Bounds on the charge gap of 1,4-naphthoquinodimethane in the Pariser–Parr–Pople model

The molecule is C₁₂H₁₀, with the SMILES C=C1C=CC(=C)C2=CC=CC=C12. Its 12 carbons, numbered in that order, have one π orbital each, and the 13 bonds are 1–2–3–4–5–6, 7–8–9–10–11–12, 2–12, 5–7 and 7–12. The Hamiltonian is H = −t Σ hᵢⱼ + U Σ nᵢ↑nᵢ↓ + Σ Vᵢⱼ(nᵢ − 1)(nⱼ − 1), where hᵢⱼ = Σσ (c†ᵢσ cⱼσ + h.c.) hops along a bond. Here t = 2.4 eV and U = 11.13 eV. The geometry is idealized as flat, with bonds of 1.4 Å, regular rings and radial bonds from the rings. The last sum has each pair of atoms once. At r Å apart, Vᵢⱼ is the Mataga–Nishimoto form U/(1 + Ur/14.4) rounded to 0.01 eV, which at the shortest distances gives 5.35 eV at 1.40 Å, 3.87 eV at 2.425 Å and 3.52 eV at 2.80 Å.

E(N) is the lowest energy of this finite lattice model with N π electrons and any spin. We bound Δ = E(13) + E(11) − 2E(12), the model's ionization energy less its electron affinity.

Bounds are rounded outwards (lower ones down, upper ones up). Differences and percentages come from the printed numbers.

The Hückel levels are ±5.7426, ±4.0746, ±3.8086, ±2.4000, ±2.0714 and ±0.8627 eV, so 12 free electrons close a shell below a gap of 1.7254 eV. Atom by atom, the frontier orbitals are (0.55, 0.20, −0.31, −0.31, 0.20, 0.55, −0.17, −0.09, 0.14, 0.14, −0.09, −0.17) at −0.8627 eV and (0.55, −0.20, −0.31, 0.31, 0.20, −0.55, 0.17, −0.09, −0.14, 0.14, 0.09, −0.17) at 0.8627 eV. The interaction alone is least for occupations such as 111111111110, 111111111111 and 211111111111, with 11, 12 and 13 electrons. The graph is bipartite, so particle–hole symmetry gives E(13) = E(11) + 11.13 eV.

energy | N = 11 | N = 12 | N = 13 | second difference
free electrons | −37.0571 | −37.9198 | −37.0571 | 1.7254
least interaction energy | 0 | 0 | 11.13 | 11.13
best determinant found (upper bounds) | −22.932 | −20.697 | −11.802 | 6.660
Lanczos vector (upper bounds) | −25.416 | −23.232 | −14.286 | 6.762

The Lanczos vectors have spins 1/2, 0 and 1/2. To prove Δ > 0, lower bounds on E(11) and E(13) must add up to more than 2×(−23.232) = −46.464 eV. For each N we minimize ⟨H⟩ over moments for which ⟨A†B⟩ is a positive semidefinite matrix and ⟨A†(Σnᵢ − N)⟩ = 0, averaging over the symmetry (1↔6, 2↔5, 3↔4, 7↔12, 8↔11, 9↔10), and verify the dual solution in interval arithmetic. For N = 11 and 13 every multiplet has a member with total Sᶻ = ½, so that is fixed too. Rung 0 draws A and B from 1, cᵢσ, nᵢ, nᵢ↑nᵢ↓, cᵢ↑cᵢ↓ and the spins Sᵢ, and each later rung adds a family, all together with adjoints, spin-rotated images and i ↔ j.

rung | added | most moments | seconds | E(11) ≥ | E(12) ≥ | E(13) ≥ | Δ ≥ | Δ ≤
0 | – | 468 | 0.8 | −38.045 | −37.920 | −26.915 | −18.496 | 36.138
1 | nᵢ↓cᵢ↑ on the 12 atoms | 672 | 1.1 | −29.981 | −27.241 | −18.851 | −2.368 | 14.780
2 | c†ᵢσ cⱼσ′ and cᵢσ cⱼσ′ on the 13 bonds | 1974 | 17 | −27.866 | −25.329 | −16.736 | 1.862 | 10.956
3 | Sᶻᵢcⱼ↑ + S⁻ᵢcⱼ↓ on the 13 bonds | 2744 | 32 | −27.055 | −24.386 | −15.925 | 3.484 | 9.070
4 | nᵢcⱼ↑ on the 13 bonds | 4030 | 69 | −26.788 | −24.152 | −15.658 | 4.018 | 8.602

Rung 2 is the first to prove Δ > 0. By the last, 12 electrons are favoured over both 11 and 13 for every chemical potential between −23.232 + 26.788 = 3.556 and −15.658 + 23.232 = 7.574 eV. From rung 2 on, the interaction provably widens the free gap of 1.7254 eV. The last brackets on the three energies are 1.372, 0.920 and 1.372 eV wide, which makes that on Δ 4.584 eV wide, or 68% of the trial states' |Δ|.

Rung 3 gives these bounds when it is told less about the sector.

rung 3 with | E(11) ≥ | E(12) ≥ | E(13) ≥ | Δ ≥ | Δ ≤
no condition on Sᶻ | −27.188 | −24.386 | −16.058 | 3.218 | 9.070
only ⟨Σnᵢ⟩ = N | −27.188 | −24.386 | −16.058 | 3.218 | 9.070

These are some of the last rung's uncertified moments, with the symmetry-averaged trial states' in brackets.

moment | N = 11 | N = 12 | N = 13
⟨n₁⟩ | 0.867 (0.820) | 1.000 (1.000) | 1.133 (1.180)
⟨n₂⟩ | 0.928 (0.911) | 1.000 (1.000) | 1.072 (1.089)
⟨n₃⟩ | 0.910 (0.904) | 1.000 (1.000) | 1.090 (1.096)
⟨n₇⟩ | 0.954 (0.972) | 1.000 (1.000) | 1.046 (1.028)
⟨n₈⟩ | 0.928 (0.962) | 1.000 (1.000) | 1.072 (1.038)
⟨n₉⟩ | 0.914 (0.932) | 1.000 (1.000) | 1.086 (1.069)
Σ⟨nᵢ↑nᵢ↓⟩ | 1.358 (1.570) | 1.761 (1.861) | 2.358 (2.570)

For the plain Hubbard model on the same graph, in units of t, rung 2 gives:

model | E(11) | E(12) | E(13) | Δ ≥ | trial Δ | Δ ≤
Hubbard, U = 1t | [−13.320, −13.139] | [−13.191, −13.029] | [−12.320, −12.139] | 0.418 | 0.780 | 1.104
Hubbard, U = 2t | [−11.774, −11.232] | [−11.219, −10.712] | [−9.774, −9.232] | −0.124 | 0.960 | 1.974
Hubbard, U = 4t | [−9.707, −8.502] | [−8.459, −7.356] | [−5.707, −4.502] | −0.702 | 1.708 | 3.914